The mixture A₂₀B₂ in a one-dimensional trap, with contact forces

20 bosons A of mass 2 and two bosons B of mass 1 move in ℝ, each with p²/2m + ½mx² (ħ = ω = 1). A pair at distance r has V = −0.1δ(r) for AA, V = −0.1δ(r) for AB and V = 0 for BB. E is the ground-state energy.

Bounds, including those on the pairs' levels, are rounded outwards (lower ones down, upper ones up). The gap and its percentage come from the printed numbers.

The total mass is 40 + 2 = 42. Post's identity makes H − 1/2 a sum of pair terms ½wp² + ½kr² + V, with k = mm′/42 and w = (m + m′)²/(42mm′). For gδ(r) the lowest level is η√(wk), where 2Γ(¾ − η/2)/Γ(¼ − η/2) = −γ and γ = g/(w³k)^¼.
pair | number | k | w | √(wk) | γ | η | level ≥
AA | 190 | 2/21 | 2/21 | 0.09524 | −1.050 | −0.4022 | −0.0384
AB | 40 | 1/21 | 3/28 | 0.07143 | −1.1431 | −0.5189 | −0.0371
BB | 1 | 1/42 | 2/21 | 0.04762 | 0 | 0.5000 | 0.0238
So E ≥ 0.5 − 190 × 0.0384 − 40 × 0.0371 + 0.0238 = −8.2562.

The internal kinetic energy of A₂₀ and B₂ can be reshared, since any normalized mix of pᵢ − P/N, pⱼ − P′/N′ and two species' relative momentum is conjugate to r, with P and P′ their total momenta. A share s from N bosons of total mass M gives like pairs w = 4s/M, and n unlike pairs √w = Σ√(s(N − 1)²/Mn) + √((M + M′)²/42MM′n). A gives 0.947 (was 20/21) to AA and 0.053 (was 1/21) to AB; B gives 0.995 (was 20/21) to AB and 0.005 (was 1/21) to BB (40 ms to optimize).
pair | w, rounded down | √(wk) | γ | η | level ≥
AA | 0.947 × 1/10 ≥ 0.094700 | 0.09497 | −1.0545 | −0.4077 | −0.0388
AB | [√(0.053 × 361/1600) + √(0.995 × 1/80) + √(21/1600)]² ≥ 0.11252 | 0.07320 | −1.1019 | −0.4664 | −0.0342
BB | 0.005 × 2 ≥ 0.010000 | 0.01543 | 0 | 0.5000 | 0.0077
Now E ≥ 0.5 − 190 × 0.0388 − 40 × 0.0342 + 0.0077 = −8.2323.

From above take exp(−½Σar²), with a = 0.21 for AA, 0.11 for AB and 0.033 for BB. A pair has ⟨r²⟩ = (1/2)R and ⟨δ⟩ = 1/√(πR), where R is its resistance in a network of conductances a. Modes within A have stiffness 20 × 0.21 + 2 × 0.11 = 4.42 and within B have stiffness 20 × 0.11 + 2 × 0.033 = 2.266. Energies are rounded up.
pair | R | (1/4)a(1/m + 1/m′) | (1/4)kR | ⟨V⟩ | all such pairs
AA | 2/4.42 ≈ 0.4525 | 0.0525 | 0.0108 | −0.0838 | −3.8950
AB | (19/20)/4.42 + (1/2)/2.266 + 1/4.400 ≈ 0.6629 | 0.0413 | 0.0079 | −0.0692 | −0.8000
BB | 2/2.266 ≈ 0.8826 | 0.0165 | 0.0053 | 0 | 0.0218
With the centre of mass, E ≤ −4.1732.

So −8.2323 ≤ E ≤ −4.1732. The gap 4.0591 is 22% of the trial state's Σ|⟨V⟩| = 18.7, and resharing gained little. Gaussians of the unrounded widths overshoot the reshared levels by totals of 3.4431 for AA, 0.6135 for AB and 0.0004 for BB, leaving 0.0021 for the trial state's extra kinetic energy and rounding.

Changing only AB gives:
V for AB | A's share to AB | Post | reshared | upper
0.1δ(r) | 0.008 | −4.121 | −3.846 | −0.052
−0.05δ(r) | 0.02 | −6.505 | −6.385 | −2.899
−0.2δ(r) | 0.141 | −14.113 | −12.845 | −7.306